Twelve s and d bosons between the U(5) and O(6) limits: the lowest L = 0 level

In the interacting boson model of a nucleus, twelve bosons occupy one s and five d states. With n_d the number of d bosons, d̃_m = (−1)^m d_(−m) and T_k = [d† × d̃] coupled to rank k,
H = 25 n_d − Q·Q + 2 T₄·T₄, Q = d†s + s†d̃,
in units of the quadrupole strength. Bound E, the lowest energy with angular momentum L = 0.

After allowing for any numerical error, bounds are rounded outwards (lower ones down, upper ones up), and gaps come from the printed numbers. In the pair matrices, diagonal elements are rounded down, and the others away from zero.

Q is a generator of O(6), and Q·Q = σ(σ + 4) − τ(τ + 3) in the labels of O(6) and O(5). Also T₄·T₄ = 18n_d(n_d + 5)/35 − [3τ(τ + 3) + L(L + 1)]/14. So at L = 0, H = f − σ(σ + 4), with f = (211/7) n_d + (36/35) n_d² + (4/7) τ(τ + 3), and E is at least the sum of the parts' minima. This L allows τ = 0, 3, 6, 9, 12 with n_d = τ, τ + 2, …, and f is least at n_d = 0, τ = 0. With σ ≤ 12, E ≥ 0 − 192 ≥ −192.00. The two parts both conserve τ, and together are tridiagonal in n_d, since σ(σ + 4) = 12·16 − P†P with P = d̃·d̃ − s². At τ = 0 the diagonal is (−60, −27.6, 1016/35, 3846/35, 7524/35, 2410/7, 17424/35) and the off-diagonal −(√1320, √2520, √3024, √2640, √1560, √360), with no eigenvalue below −92.31. Next, τ = 3 has none below −30.62, τ = 6 none below 77.51 and τ = 9 none below 228.38, nor does the remaining τ. So E ≥ −92.31, which is sharp up to rounding, as these matrices are all of H.

H is also a sum over 66 pairs, once one-body terms are shared among 11 partners. On the pair states (s², d²) of spin 0, (sd, d²) of spin 2 and d² of spin 4, the pair Hamiltonian, rounded so that its lowest eigenvalues can only fall, is [−0.9091, −4.4722; −4.4722, 12.2181], [0.0545, 0; 0, 7.0753] and 5.0753, with lowest eigenvalues ≥ −2.2879, 0.0545 and 5.0753. So E ≥ 66·(−2.2879) ≥ −151.01. Fixing ⟨L·L⟩ = 0 gives −119.24. That optimum is no state, since its unrounded moments give ⟨|d†s − s†d̃|²⟩ ≈ −53 and ⟨T₃·T₃⟩ ≈ −4.9.

Squares of one-body operators can't be negative, so they can be subtracted from H first, as can any multiple of L·L, which vanishes in this sector. The best choice, rounded, is O₁†·O₁ + 5.654 T₃·T₃ + 0.4226 L·L, with O₁ = −0.263 d†s + 0.612 s†d̃. The pair matrices become [−0.972, −3.7524; −3.7524, 31.1522], [−1.4048, 0; 0, −1.4038] and −1.4046, with lowest eigenvalues ≥ −1.4045, −1.4048 and −1.4046. So E ≥ 66·(−1.4048) ≥ −92.72. Unrounded, the bound is −92.70. Reoptimized, it falls to −99.76 without the squares of rank 2 and −95.16 without T₃·T₃, while any other one kind can be left out to these digits.

The lowest L = 0 states of the three symmetry limits, and diagonalization (358 states), give upper bounds. The relaxations' moments are uncertified.
source | bound on E | ⟨n_d⟩ | ⟨n_d²⟩ | ⟨Q·Q⟩ | ⟨T₄·T₄⟩
U(5) vibrator | ≤ −59.99 | 0 | 0 | 60.00 | 0
O(6) γ-soft rotor | ≤ −8.94 | 5.08 | 29.19 | 192.00 | 28.07
SU(3) rotor | ≤ 127.67 | 7.65 | 61.46 | 159.96 | 48.16
diagonalization | ≤ −92.30 | 1.20 | 3.31 | 131.93 | 4.79
with squares (30 ms) | ≥ −92.70 | 1.20 | 3.59 | 132.46 | 4.92
pairs and L·L (30 ms) | ≥ −119.24 | 0.98 | 11.72 | 164.92 | 10.63
So −92.31 ≤ E ≤ −92.30, with the lower bound from the tridiagonal matrices. Relative to the quadrupole energy 131.93, the gaps are 76% for the separate Casimirs, 20% for pairs with ⟨L·L⟩ fixed and 0.30% with squares.

Two lower bounds and the upper bound, for even L up to 8:
L | tridiagonal | with squares | E ≤
0 | −92.31 | −92.70 | −92.30
2 | −78.24 | −90.17 | −78.23
4 | −59.54 | −81.14 | −59.53
6 | −36.62 | −65.71 | −36.61
8 | −9.75 | −44.68 | −9.74
E(2) − E(0) lies between 14.06 and 14.08, and the ratio [E(4) − E(0)]/[E(2) − E(0)] between 2.32 and 2.34, which excludes a harmonic vibrator's 2 and a rigid rotor's 10/3.